Contact forces on a line: energy bounds for AAAABC with masses 2 : 3 : 3

Particles on a continuous line, at zero total momentum, have H = Σpᵢ²/2mᵢ − Σgᵢⱼ δ(xᵢ − xⱼ), with ħ = 1, masses m_A = 2, m_B = 3 and m_C = 3, and couplings g_AA = 1, g_AB = 2, g_AC = 3 and g_BC = 2. Like particles are bosons. Bound the bottom E of the spectrum of AAAABC, and test its stability.

Bounds given as decimals are rounded outwards (lower ones down, upper ones up), and decimal values of ε down. Percentages come from the printed numbers.

Pairs. If the kinetic energy is shared out as Σaᵢⱼpᵢⱼ², with pᵢⱼ conjugate to xᵢ − xⱼ, each attractive pair contributes at least −g²/4a. With μ the reduced mass, the naive a = 1/(10μ) drops the pairs' overall motion, and Hall and Post's a = (mᵢ + mⱼ)/(2μΣm) does not. Their optimized version also mixes spectators' momenta into each pᵢⱼ (particles are numbered alphabetically). Percentages are gaps to the best upper bound, relative to its size.
The attractive pairs AA, AB, AC and BC get a = (1/10, 1/12, 1/12, 1/15) and E ≥ 6 × (−5/2) + 4 × (−12) + 4 × (−27) − 15 = −186 (149%), or a = (1/7, 25/168, 25/168, 1/7) and E ≥ 6 × (−7/4) + 4 × (−168/25) + 4 × (−378/25) − 7 = −5243/50 (40%). With p₁₂ = (p₁ − p₂)/2, p₁₅ = (p₁ − p₅)/2 − (1/8)(p₂ + p₃ + p₄) − (5/56)p₆, p₁₆ = (p₁ − p₆)/2 − (1/5)(p₂ + p₃ + p₄) − (4/25)p₅ and p₅₆ = (p₅ − p₆)/2 − (3/40)(p₁ + p₂ + p₃ + p₄), the shares can be a = (0.084347, 0.15057, 0.21802, 0.13091), rounded down, and E ≥ −93.27 (25%).

Orderings. Cut space into the orderings of the particles, and split each contact's g into shares y and y′ for the two orderings that meet there. In one ordering, give the particles numbers u that step up by y from left to right. Completing the squares |∂ᵢΨ + 2mᵢuᵢΨ|², with Σmu shifted to 0, absorbs those shares and leaves the energy ε = −2[Σmu² − (Σmu)²/Σm], so E ≥ min ε. One choice is y = g/2. Another is Barta's, 2mᵢuᵢ = −∂ᵢ ln ψ for ψ = exp(−Σκᵢⱼ|xᵢ − xⱼ|) with κ = μg, and then ε is ψ's local energy. Mirror images are counted together.
Here κ = 1 (AA), 12/5 (AB), 18/5 (AC) and 3 (BC).
ordering | ε for y = g/2 | 2mu from ψ | its ε
AAAABC | −299/7 | −9, −7, −5, −3, 33/5, 87/5 | −2468/25
AAAACB | −419/7 | −9, −7, −5, −3, 57/5, 63/5 | −2228/25
AAABAC | −1973/28 | −9, −7, −5, 9/5, 9/5, 87/5 | −2264/25
AAABCA | −419/7 | −9, −7, −5, 9/5, 51/5, 9 | −1922/25
AAACAB | −2693/28 | −9, −7, −5, 21/5, 21/5, 63/5 | −1814/25
AAACBA | −479/7 | −9, −7, −5, 21/5, 39/5, 9 | −1802/25
AABAAC | −479/7 | −9, −7, −3, −1/5, 9/5, 87/5 | −2132/25
AABACA | −2693/28 | −9, −7, −3, −1/5, 51/5, 9 | −358/5
AABCAA | −479/7 | −9, −7, −3, 3, 7, 9 | −68
AACAAB | −647/7 | −9, −7, −3, 11/5, 21/5, 63/5 | −1652/25
AACABA | −419/4 | −9, −7, −3, 11/5, 39/5, 9 | −328/5
ABAAAC | −251/4 | −9, −39/5, −11/5, −1/5, 9/5, 87/5 | −2072/25
ABAACA | −89 | −9, −39/5, −11/5, −1/5, 51/5, 9 | −346/5
ACAAAB | −2189/28 | −9, −51/5, 1/5, 11/5, 21/5, 63/5 | −1742/25
BAAAAC | −374/7 | −63/5, −21/5, −11/5, −1/5, 9/5, 87/5 | −2084/25
Halving is limited by AACABA, where u = (0, 1/2, 2, 7/2, 9/2, 11/2) and E ≥ −2[633/4 − (77/2)²/14] = −419/4 (40%). Barta's choice is limited by AAAABC, and gives E ≥ −2468/25 (32%).

Best shares. Maximizing min ε, with y + y′ ≥ g at each contact, is a convex problem, whose solution is rounded here. The last column compares its multipliers with the orderings' probabilities in the best one-term trial state, each rounded so that they add up to 1.
ordering | y | ε | probability
AAAABC | 0.5, 0.5, 0.5, 1.563, 1.461 | −74.93 | 0.046 / 0.038
AAAACB | 0.5, 0.5, 0.5, 2.155, 0.539 | −74.98 | 0.055 / 0.047
AAABAC | 0.5, 0.5, 1.308, 0.437, 1.947 | −74.96 | 0.053 / 0.046
AAABCA | 0.5, 0.5, 1.423, 1.235, 1.053 | −74.96 | 0.082 / 0.080
AAACAB | 0.5, 0.5, 1.692, 0.845, 0.888 | −74.94 | 0.065 / 0.064
AAACBA | 0.5, 0.5, 1.811, 0.765, 1.112 | −74.97 | 0.087 / 0.089
AABAAC | 0.5, 1.086, 0.692, 0.5, 2.019 | −74.97 | 0.055 / 0.051
AABACA | 0.5, 1.173, 0.577, 1.561, 0.981 | −74.97 | 0.085 / 0.088
AABCAA | 0.5, 1.272, 1, 1.439, 0.5 | −74.98 | 0.097 / 0.105
AACAAB | 0.5, 1.263, 1.308, 0.5, 0.981 | −74.97 | 0.066 / 0.070
AACABA | 0.5, 1.35, 1.189, 0.728, 1.019 | −74.92 | 0.090 / 0.098
ABAAAC | 0.883, 0.914, 0.5, 0.5, 2.082 | −74.94 | 0.050 / 0.048
ABAACA | 0.948, 0.827, 0.5, 1.65, 0.918 | −74.94 | 0.078 / 0.083
ACAAAB | 0.851, 1.737, 0.5, 0.5, 1.052 | −74.95 | 0.056 / 0.059
BAAAAC | 1.117, 0.5, 0.5, 0.5, 2.149 | −74.98 | 0.035 / 0.034
So E ≥ −74.98, and with six decimals in y, E ≥ −74.96 (0.32%, 0.1 s).

Upper bounds. The state exp(−Σ c × gap between neighbours) is continuous if each rate c depends only on the two groups that the gap separates, and an ordering then has weight Π1/c, as does its mirror image.
Barta's ψ has c = 9 (A|AAABC), 63/5 (B|AAAAC), 87/5 (C|AAAAB), 16 (AA|AABC), 84/5 (AB|AAAC), 96/5 (AC|AAAB), 24 (BC|AAAA), 21 (AAA|ABC) and 19 (AAB|AAC), and the weighted mean of its ε gives E ≤ −74.42. Rates (9.3, 13, 16, 16, 17, 19, 23, 21, 19) give −74.58, and a sum of six such terms gives −74.72 (9.5 s).

Result. The same method bounds the fragments, whose energies are the break-up thresholds. For the whole cluster, −74.96 ≤ E ≤ −74.72. The thresholds obey E(AAABC) ≥ −49.78, E(AAAAC) ≥ −39.85, E(AABC) + E(AA) ≥ −30.18 and E(AAAC) + E(AB) ≥ −27.25, and the rest are no lower than the last, so AAAABC is stable by at least 24.